The mixture A₂₀B₃ in a one-dimensional trap, with contact forces

20 bosons A of mass 1 and three bosons B of mass 3 move in ℝ, each with p²/2m + ½mx² (ħ = ω = 1). A pair at distance r has V = 0 for AA, V = 0.2δ(r) for AB and V = 0.1δ(r) for BB. E is the ground-state energy.

Bounds, including those on the pairs' levels, are rounded outwards (lower ones down, upper ones up). The gap and its percentage come from the printed numbers.

The total mass is 20 + 9 = 29. Post's identity makes H − 1/2 a sum of pair terms ½wp² + ½kr² + V, with k = mm′/29 and w = (m + m′)²/(29mm′). For gδ(r) the lowest level is η√(wk), where 2Γ(¾ − η/2)/Γ(¼ − η/2) = −γ and γ = g/(w³k)^¼.
pair | number | k | w | √(wk) | γ | η | level ≥
AA | 190 | 1/29 | 4/29 | 0.06897 | 0 | 0.5000 | 0.0344
AB | 60 | 3/29 | 16/87 | 0.13793 | 1.25574 | 0.95435 | 0.1316
BB | 3 | 9/29 | 4/29 | 0.2069 | 0.5920 | 0.7675 | 0.1587
So E ≥ 0.5 + 190 × 0.0344 + 60 × 0.1316 + 3 × 0.1587 = 15.4081.

The internal kinetic energy of A₂₀ and B₃ can be reshared, since any normalized mix of pᵢ − P/N, pⱼ − P′/N′ and two species' relative momentum is conjugate to r, with P and P′ their total momenta. A share s from N bosons of total mass M gives like pairs w = 4s/M, and n unlike pairs √w = Σ√(s(N − 1)²/Mn) + √((M + M′)²/29MM′n). A gives 0.66 (was 20/29) to AA and 0.34 (was 9/29) to AB; B gives 0.75 (was 20/29) to AB and 0.25 (was 9/29) to BB (20 ms to optimize).
pair | w, rounded down | √(wk) | γ | η | level ≥
AA | 0.66 × 1/5 ≥ 0.13200 | 0.06747 | 0 | 0.5000 | 0.0337
AB | [√(0.34 × 361/1200) + √(0.75 × 1/135) + √(29/10800)]² ≥ 0.19906 | 0.1435 | 1.1833 | 0.9380 | 0.1346
BB | 0.25 × 4/9 ≥ 0.11111 | 0.1857 | 0.6962 | 0.8032 | 0.1491
Now E ≥ 0.5 + 190 × 0.0337 + 60 × 0.1346 + 3 × 0.1491 = 15.4263.

From above take exp(−½Σar²), with a = 0.037 for AA, 0.042 for AB and 0.3 for BB. A pair has ⟨r²⟩ = (1/2)R and ⟨δ⟩ = 1/√(πR), where R is its resistance in a network of conductances a. Modes within A have stiffness 20 × 0.037 + 3 × 0.042 = 0.866 and within B have stiffness 20 × 0.042 + 3 × 0.3 = 1.74. Energies are rounded up.
pair | R | (1/4)a(1/m + 1/m′) | (1/4)kR | ⟨V⟩ | all such pairs
AA | 2/0.866 ≈ 2.309 | 0.01850 | 0.01991 | 0 | 7.29790
AB | (19/20)/0.866 + (2/3)/1.74 + 1/2.520 ≈ 1.877 | 0.01400 | 0.04855 | 0.08237 | 8.69520
BB | 2/1.74 ≈ 1.1494 | 0.05000 | 0.08918 | 0.05263 | 0.57543
With the centre of mass, E ≤ 17.0686.

So 15.4263 ≤ E ≤ 17.0686. The gap 1.6423 is 32% of the trial state's Σ|⟨V⟩| = 5.10, and resharing gained little. Gaussians of the unrounded widths overshoot the reshared levels by totals of 0.0948 for AA, 1.3700 for AB and 0.0506 for BB, leaving 0.1269 for the trial state's extra kinetic energy and rounding.

Changing only AB gives:
V for AB | A's share to AB | Post | reshared | upper
−0.2δ(r) | 0.68 | 1.968 | 4.061 | 5.375
0.1δ(r) | 0.27 | 13.962 | 13.972 | 14.496
0.4δ(r) | 0.45 | 16.980 | 17.156 | 21.564